Deep tunnelling of CD₃ in 2-methyl-1-buten-3-yne

The CD₃ group of 2-methyl-1-buten-3-yne (SMILES C#CC(=C)C) turns about its C–C bond. In cm⁻¹, on 2π-periodic functions,

H = −2.81 d²/dφ² + V, V = 732(1 − cos 3φ)/2 − 12(1 − cos 6φ)/2.

V was fitted to MP2/def2-TZVP energies along a relaxed scan, and F = 2.81 comes from the reduced moment of inertia; the rounded numbers define H.

The ground state, of energy E₀, has period 2π/3. The lowest level whose state gains a phase exp(2πi/3) over that angle lies higher by δ. Bound δ without subtracting two energies. All claims are about this model, not about experiment.

Bounds on E₀, δ and the integrals M and R are rounded outwards (lower ones down, upper ones up), but the tabulated q± and ψ± to the nearest. Ratios, percentages and bounds on δ come from the printed numbers.

Put θ = 3φ, let ψ be the ground state, and write M = ∫ψ² dθ and R = ∫ψ⁻² dθ over one period. Write the other state as fψ, with f(θ + 2π) = exp(2πi/3)f(θ). Then δ = min 25.29∫ψ²|f′|²/∫ψ²|f|². Over any period f changes by √3|f|, so by Cauchy–Schwarz 3|f|² ≤ R∫ψ²|f′|², and δ ≥ 75.87/(MR). Since 4·12 < 732, V rises all the way from θ = 0 to π, and ψ falls. Now try f = 1 + (exp(2πi/3) − 1)t, with t(θ) = R⁻¹∫₀^θ ψ⁻². It has |f|² = 1 − 3t(1 − t), and ψ²t ≤ θ/R up to π, so ∫ψ²|f|² ≥ M − 3π²/R and δ ≤ 75.87/(MR − 3π²).

A rough E₀ is enough. With c = cos θ, exp(2.5c) has local energy 195.9375 − 302.775c + 170.0625c² ≥ 61.1, which is Barta's lower bound. The state cos^10(θ/2) has ⟨c⟩ = 10/11 and energy 25.29·10²/76 + 732/22 − 12·21/(11·12) ≈ 33.28 + 33.27 − 1.91. So 61.1 ≤ E₀ ≤ 64.7.

Start at the barrier top with ψ = 1, ψ′ = 0, and follow ψ″ = qψ, q = (V − E₀)/25.29, into the well. By Sturm's comparison a larger q makes ψ larger. On 8 steps of 22.5°, use q₊ = (max V − 61.1)/25.29 or q₋ = (min V − 64.7)/25.29, with values of ψ± at each step's end:

θ | V | q₋ | q₊ | ψ₋ | ψ₊
180° to 157.5° | 732.0 to 702.4 | 25.21 | 26.53 | 3.66 | 3.85
157.5° to 135° | 702.4 to 618.8 | 21.91 | 25.36 | 23.4 | 27.6
135° to 112.5° | 618.8 to 495.8 | 17.05 | 22.05 | 126 | 181
112.5° to 90° | 495.8 to 354.0 | 11.44 | 17.19 | 525 | 980
90° to 67.5° | 354.0 to 215.7 | 5.971 | 11.58 | 1610 | 4120
67.5° to 45° | 215.7 to 101.2 | 1.443 | 6.113 | 3470 | 12700
45° to 22.5° | 101.2 to 26.1 | −1.526 | 1.586 | 5160 | 27800
22.5° to 0° | 26.1 to 0.0 | −2.558 | −1.384 | held | 42100

The first entries are cosh(5.021π/8) and cosh(5.151π/8). ψ₋ is held constant from the step on which it would turn down, since the true ψ keeps rising. Integrating exactly, M ≤ 2∫ψ₊² ≤ 1.39×10⁹ and R ≤ 2∫ψ₋⁻² ≤ 0.399, which already proves δ ≥ 1.36×10⁻⁷ cm⁻¹. The table refines the steps, and its starred rows use 64.453 ≤ E₀ ≤ 64.455, from 11 plane waves and a Schur complement.

steps | M | R | δ | upper/lower | time
8 | [4.23×10⁷, 1.39×10⁹] | [0.388, 0.399] | [1.36×10⁻⁷, 4.63×10⁻⁶] | 34 | 1 ms
20 | [1.26×10⁸, 5.45×10⁸] | [0.3888, 0.3921] | [3.55×10⁻⁷, 1.55×10⁻⁶] | 4.4 | 2 ms
100 | [2.19×10⁸, 3.23×10⁸] | [0.3892, 0.3907] | [6.01×10⁻⁷, 8.91×10⁻⁷] | 1.48 | 8 ms
500 | [2.44×10⁸, 2.91×10⁸] | [0.3893, 0.3905] | [6.67×10⁻⁷, 7.99×10⁻⁷] | 1.20 | 40 ms
2500 | [2.49×10⁸, 2.85×10⁸] | [0.3893, 0.3905] | [6.81×10⁻⁷, 7.83×10⁻⁷] | 1.15 | 200 ms
2500* | [2.515×10⁸, 2.544×10⁸] | [0.390371, 0.390387] | [7.639×10⁻⁷, 7.728×10⁻⁷] | 1.012 | 200 ms
20000* | [2.5276×10⁸, 2.5313×10⁸] | [0.3903777, 0.3903802] | [7.677×10⁻⁷, 7.690×10⁻⁷] | 1.0017 | 1.4 s

At 2500 steps the rough E₀ accounts for 91% of ln(upper/lower). In the end E₀ is known to 0.002 cm⁻¹ and δ to 1.3×10⁻⁹, or 0.17% of itself; subtraction would need both levels to 11 digits (uncertified, it gives 7.6834×10⁻⁷). Half a tunnelling period of the CD₃ group in 2-methyl-1-buten-3-yne is about 2.2×10⁻⁵ s. Mathieu's deep-well formula 151.74·√(2/π)·s^(3/4)·exp(−4√s), with s = 732/25.29 ≈ 28.9442 and the term −12(1 − cos 6φ)/2 ignored, gives 6.81×10⁻⁷, or 0.887 times the lower bound.

Gaps and ratios use the printed bounds unless stated. Intermediate decimals and uncertified values are each rounded from full precision. The final bounds are the row with 20000 steps, and the worked staircase is the first row.